Lowest energy at 5 flux quanta per cell in a hexagonal lattice with plane group p31m

A spinless charge in the infinite plane has H = (−i∇ − A)² + V, with

V = −0.2 C₁ − 0.2 C₂
C₁ = cos x + cos y + cos(x − y)
C₂ = sin(2x − y) − sin(x − 2y) − sin(x + y)

The coordinates are the phases bᵢ·r of the cell's reciprocal basis, so ∇² = ∂x² + ∂x∂y + ∂y², with energies in units of ħ²b₁²/2m. Reciprocal vectors G = (h, j) have integer entries, and |G|² = h² + hj + j². Lengths are in units of 1/b₁. The field B = curl A is uniform, and B times the cell's area is 2π × 5. Bound the bottom E₀ of the spectrum.

Bounds are rounded outwards (lower ones down, upper ones up) unless marked ≈, and the factors exp(−X/2) and √(1 − exp(−X)) below are rounded up. Percentages come from the printed numbers.

The cell's area is 4π²/√0.75, so B ≈ 0.6891611, and without V the Landau levels are (2n + 1)B. Term by term V ≥ −(0.2×3 + 0.2×3) = −1.2, and subdividing the cell proves V ≥ v = −0.601. Hence E₀ ≥ B + v ≥ 0.088. By the diamagnetic inequality, E₀ is also at least its value with no field, which plane waves put above −0.089. To mix the two, let K = (−i∇ − A)² ≥ B and write H = 0.8K + (0.2K + V). The bracket is at least the bottom of −0.2∇² + V, which plane waves put above −0.309. So E₀ ≥ 0.8B − 0.309 ≥ 0.242, better than either.

Let P project on the lowest Landau level. It turns a wave exp(iG·r) into exp(−X/2) times a unitary, with X = |G|²/2B. These are the waves of V and V²:

wave | G² | sum of coefficients' sizes ≤ | X | exp(−X/2) ≤
C₁ | 1 | 3 | 0.726 | 0.696
C₂ | 3 | 3 | 2.18 | 0.337
C₄ = cos 2x + cos 2y + cos(2x − 2y) | 4 | 3 | 2.90 | 0.235
C₅ = sin(3x − 2y) + sin(3x − y) − sin(2x − 3y) − sin(2x + y) − sin(x − 3y) − sin(x + 2y) | 7 | 6 | 5.08 | 0.079
C₆ = cos 3x + cos 3y + cos(3x − 3y) | 9 | 3 | 6.53 | 0.039
C₇ = cos(4x − 2y) + cos(2x − 4y) + cos(2x + 2y) | 12 | 3 | 8.71 | 0.013

So ‖PVP‖ ≤ 0.6×0.696 + 0.6×0.337 = 0.6198. Each wave leaks out of the level with amplitude √(1 − exp(−X)), so the squared coupling to higher levels is at most (0.6×0.719 + 0.6×0.942)² ≤ 0.994. It's also at most ‖PV²P‖, and
V² = 0.12 + 0.04 C₁ + 0.02 C₄ + 0.04 C₅ + 0.04 C₆ − 0.02 C₇
makes that at most 0.12 + 0.12×0.696 + 0.06×0.235 + 0.24×0.079 + 0.12×0.039 + 0.06×0.013 ≤ 0.243. The two blocks of H are at least B − 0.6198 ≥ 0.0693 and 3B + v ≥ 1.4664. The 2×2 matrix with that diagonal and squared coupling 0.243 gives E₀ ≥ −0.088, which is no improvement. From above, the level's Gaussian state damps each wave by exp(−X). Centred at (0, 0)π, where C₁ ≈ 3.00 and C₂ ≈ 0, it gives E₀ ≤ 0.399.

The unitaries for (1, 0) and (0, 1) commute up to exp(±2πi × 1/5), so they reduce to 5×5 clock and shift matrices, times phases exp(iθ₁) and exp(iθ₂). Now let P keep N levels. At each θ, Ritz's method gives an upper bound. Any E < (2N + 1)B + v is a lower one if no eigenvalue falls below it on subtracting [PV²P − (PVP)²]/[(2N + 1)B + v − E] (Schur). The best state's energy is stationary in θ, so a grid of half-spacing δ misses it by at most ½Σ|V(G)|(|h| + |j|)²δ² ≈ 2.80δ², an allowance that the lower bounds include.

N | (2N + 1)B + v | E₀ ≥ | E₀ ≤ | width/(B − E₀) | allowance for θ | time
1 | 1.47 | 0.305 | 0.376 | 20% | 0.00038 | 2.4 s
2 | 2.84 | 0.335 | 0.353 | 5.2% | 0.00038 | 2.8 s
4 | 5.60 | 0.3417 | 0.3443 | 0.75% | 4.2×10⁻⁵ | 4.6 s
8 | 11.11 | 0.342331 | 0.342405 | 0.021% | 4.2×10⁻⁵ | 10 s
20 | 27.65 | 0.342333 | 0.342376 | 0.012% | 4.2×10⁻⁵ | 36 s

So 0.342333 ≤ E₀ ≤ 0.342376, and the lattice lowers the energy by between 0.346785 and 0.346829. The lowest level's upper bound alone finds 90% of the proved 0.346785. At other fields:

flux quanta | B | E₀ | B − E₀
0 | 0 | [−0.089, −0.088] | [0.088, 0.089]
3 | 0.4135 | [0.152, 0.154] | [0.259, 0.262]
5 | 0.6891611 | [0.342333, 0.342376] | [0.346785, 0.346829]
10 | 1.3783 | [0.927, 0.929] | [0.449, 0.452]